Free energy of the general five-state clock model on the triangular lattice

The infinite triangular lattice has a site at each integer (x,y). Bonds join sites that differ by (1,0), (0,1) or (1,−1). Each site has an arrow at 0 to 4 times 72°. δᵢⱼ is 1 for parallel arrows, aᵢⱼ is 1 for arrows 72° apart, and both are otherwise 0. The Boltzmann weight has a factor (8/7)^δᵢⱼ · (2/3)^aᵢⱼ for each bond. Z sums these weights on a box of N sites with free boundaries. Bound p = lim (ln Z)/N, which is −βf per site.

Bounds are rounded outwards (lower ones down, upper ones up). Gaps and percentages come from the printed numbers.

The best product state found is uniform. By Gibbs–Bogoliubov, p is at least any state's entropy plus its mean log weight, here ln 5 + (3/5) ln(8/7) + (6/5) ln(2/3), so p ≥ 1.2029.

Order the sites by y, then x, and write the weight as a product of one factor W per site, which depends on that site and on a few earlier ones, its shield. Summing over the last site turns its W into a number R(shield), and so on backwards, so each site multiplies Z by between min R and max R. Moving a positive factor from some sites in one W to their translates in another leaves p unchanged, and can make R more even. Site 0 is the origin, and its shield is the first k of 1, 2, … = (−1,0), (1,−1), (0,−1), (2,−1), (3,−1), (−2,0), (4,−1). Shield states are listed up to rotations and reflections of all the spins together.

With nothing moved, only the sites that interact with site 0 matter.
W = (8/7)^(δ₀₁ + δ₀₂ + δ₀₃) · (2/3)^(a₀₁ + a₀₂ + a₀₃), so R(000) = 1.493 + 2×0.296 + 2 = 4.085, R(001) = R(010) = R(011) = 0.871 + 0.508 + 0.667 + 1 + 0.444 = 3.490, R(002) = R(020) = R(022) = 1.306 + 0.296 + 1.143 + 0.667 + 0.444 = 3.856, R(012) = R(014) = R(021) = 2×0.7619 + 0.5079 + 2×0.6667 ≈ 3.365, R(013) = R(023) = R(024) = 2×0.7619 + 2×0.4444 + 1.1429 ≈ 3.556.
Hence, rounding outwards, 3.365 ≤ e^p ≤ 4.086, and 1.213 ≤ p ≤ 1.408.

At k = 3, move factors from 1,3 to 0,2 and 2,3 to 0,1.
W = (8/7)^(δ₀₁ + δ₀₂ + δ₀₃) · (2/3)^(a₀₁ + a₀₂ + a₀₃) · (29/28)^(δ₀₁ + δ₀₂ − δ₁₃ − δ₂₃) · (16/17)^(a₀₁ + a₀₂ − a₁₃ − a₂₃), so R(000) = 3.847, R(001) = 1.054 + 0.508 + 0.753 + 1.129 + 0.444 = 3.888, R(002) = 3.867, R(010) = R(011) = 3.477, R(012) = R(014) = 0.789 + 0.526 + 0.762 + 0.708 + 0.667 = 3.452, R(013) = 3.465, R(020) = R(022) = 3.712, R(021) = 3.706, R(023) = R(024) = 3.721.
Hence, rounding outwards, 3.452 ≤ e^p ≤ 3.889, and 1.238 ≤ p ≤ 1.359.

At k = 4, move factors from 1,3 to 0,2; 2,3 to 0,1 and 1,2 to 0,4.
W = (8/7)^(δ₀₁ + δ₀₂ + δ₀₃) · (2/3)^(a₀₁ + a₀₂ + a₀₃) · (28/27)^(δ₀₁ + δ₀₂ − δ₁₃ − δ₂₃) · (15/16)^(a₀₄ − a₁₂) · (16/17)^(a₀₁ + a₀₂ − a₁₃ − a₂₃). The 63 sums run from R(0201) = 1.2245 + 0.2531 + 1.0714 + 0.6050 + 0.4034 ≈ 3.557 to R(0010) = 1.057 + 0.476 + 0.753 + 1.129 + 0.417 = 3.832.
Hence, rounding outwards, 3.557 ≤ e^p ≤ 3.832, and 1.268 ≤ p ≤ 1.344.

Next, arbitrary moved factors are optimized for each side separately, the lower one by a local search. The upper bound is then the Markov entropy decomposition, which replaces the entropy per site by that of a site given its shield. Gaps are relative to Δ = p − 1.2030, the gain over uniformly random states, which is 0.0929 at the midpoint of the best bounds.
k | shield states | p ≥ | p ≤ | gap/Δ | time
3 | 13 | 1.242 | 1.352 | 118% | 0.07 s
4 | 63 | 1.282 | 1.309 | 29% | 0.08 s
5 | 313 | 1.285 | 1.307 | 24% | 0.1 s
6 | 1,563 | 1.2928 | 1.2989 | 6.6% | 0.6 s
7 | 7,813 | 1.2937 | 1.2981 | 4.7% | 7 s

Adding (2,−1) at k = 4 divides the gap by 4.1, while adding (3,−1) at k = 5 removes 19% of it. The Bethe approximation, 1.2774, lies 18% of Δ below the best lower bound. At k = 5, the upper bound is 1.408 with nothing moved, no better with one-site factors, 1.309 with pairs and 1.307 with triples, as with all factors.

The local distribution that attains the k = 7 upper bound has, uncertified, ⟨δᵢⱼ⟩ = 0.290 and ⟨aᵢⱼ⟩ = 0.254, against 0.200 and 0.400 in the product state. With the weight (2/3)^(aᵢⱼ) changed to w^(aᵢⱼ), w = 20/33 gives p ≤ 1.2311 and w = 11/15 gives p ≤ 1.3760. As p is convex in ln w, with slope 3⟨aᵢⱼ⟩, chords to p ≥ 1.2937 prove 0.218 ≤ ⟨aᵢⱼ⟩ ≤ 0.288, averaged over bonds.